Effective mass along ∇x from the ground state's density, in a body-centred tetragonal lattice with space group I4/mmm

In the infinite continuum, H = −∇² + (∇²√ρ)/√ρ has ground state √ρ, where

ρ = 1 − 0.3 C₁
C₁ = cos x cos z + cos y cos z

The coordinates are the phases of the reciprocal basis vectors, in which ∇² = ∂x² + ∂y² + 0.25∂z². For small k along ∇x the lowest band is φ|k|². Bound φ = m/m*, which is also a mean-field condensate's superfluid fraction at this density.

Bounds are rounded outwards (lower ones down, upper ones up). Percentages come from the printed numbers.

For periodic u, the state √ρ exp(iκ(x + u)) has energy κ²J, where J = ⟨ρ|∇(x + u)|²⟩ is a mean over the cell. The best u is exact to order κ², so φ = min J. Term by term, 0.4 ≤ ρ ≤ 1.6, so φ ≥ 0.4. By Cauchy–Schwarz, any conserved current also gives a lower bound. A uniform one gives φ ≥ 1/⟨1/ρ⟩ ≥ 0.94, and straight streamlines (Leggett) the mean of each line's harmonic mean, φ ≥ 0.97. At fixed x, ρ averages to 1, so no u(x) improves on φ ≤ 1.

Any u has a residual r = ∇·ρ∇(x + u), and correcting it would lower J by exactly ⟨r (−∇·ρ∇)⁻¹ r⟩. Replacing ρ there by its extremes puts the minimum between J − R/0.4 and J − R/1.6, where R = ⟨r (−∇²)⁻¹ r⟩. These five waves are needed, with −∇²f = tf:

wave | t | mean square
f₁ = sin x cos z | 1.25 | 1/4
f₂ = sin x cos y | 2 | 1/4
f₃ = sin x cos y cos 2z | 3 | 1/8
f₄ = sin 2x | 4 | 1/2
f₅ = sin 2x cos 2z | 5 | 1/4

∇x·∇C₁ = −f₁. So u = 0 has r = 0.3 f₁ and R = 0.3²×(1/4)/1.25 ≈ 0.01800, giving 0.955 ≤ φ ≤ 0.989, which gains nothing from below. Next vary u in f₁.

−∇·(C₁∇f₁) = (1/2) f₂ + (3/4) f₃ + (1/2) f₄ + (5/8) f₅

With coefficient c₁, J = 1 − 0.15 c₁ + 0.3125 c₁². Near its minimum, u = 0.24 f₁ has J ≈ 0.98200 and
r = 0.036 f₂ + 0.054 f₃ + 0.036 f₄ + 0.045 f₅.
Then R ≈ 0.000547 (30% from f₄, 30% from f₂, 22% from f₃ and the rest from f₅), so 0.9806 ≤ φ ≤ 0.9817. The best u has the symmetry of ∇x·∇ρ, and all such waves up to a cutoff give:

symmetrized waves in u | J ≤ | φ ≥ | φ ≤ | width/(1 − φ) | time
1 with t ≤ 1.25 | 0.9821 | 0.9806 | 0.9817 | 5.9% | 0.8 ms
3 with t ≤ 3 | 0.98172 | 0.98100 | 0.98154 | 2.9% | 0.5 ms
8 with t ≤ 5.25 | 0.981406 | 0.981376 | 0.981399 | 0.12% | 0.6 ms
18 with t ≤ 10 | 0.9813936 | 0.9813892 | 0.9813925 | 0.018% | 0.8 ms
41 with t ≤ 17.25 | 0.98139137 | 0.98139124 | 0.98139134 | 0.00054% | 5 ms

So 1.01896150 ≤ m*/m ≤ 1.01896162. Second order in ρ − 1 gives 1 − 0.01800, which is provably too high, by about 3.3% of 1 − φ. Along ∇z, φ lies in [0.9907, 0.9908], so that direction is lighter.

Changing the modulation gives:

ρ | second order | certified φ
1 − 0.15 C₁ | 0.9955 | [0.9954, 0.9955]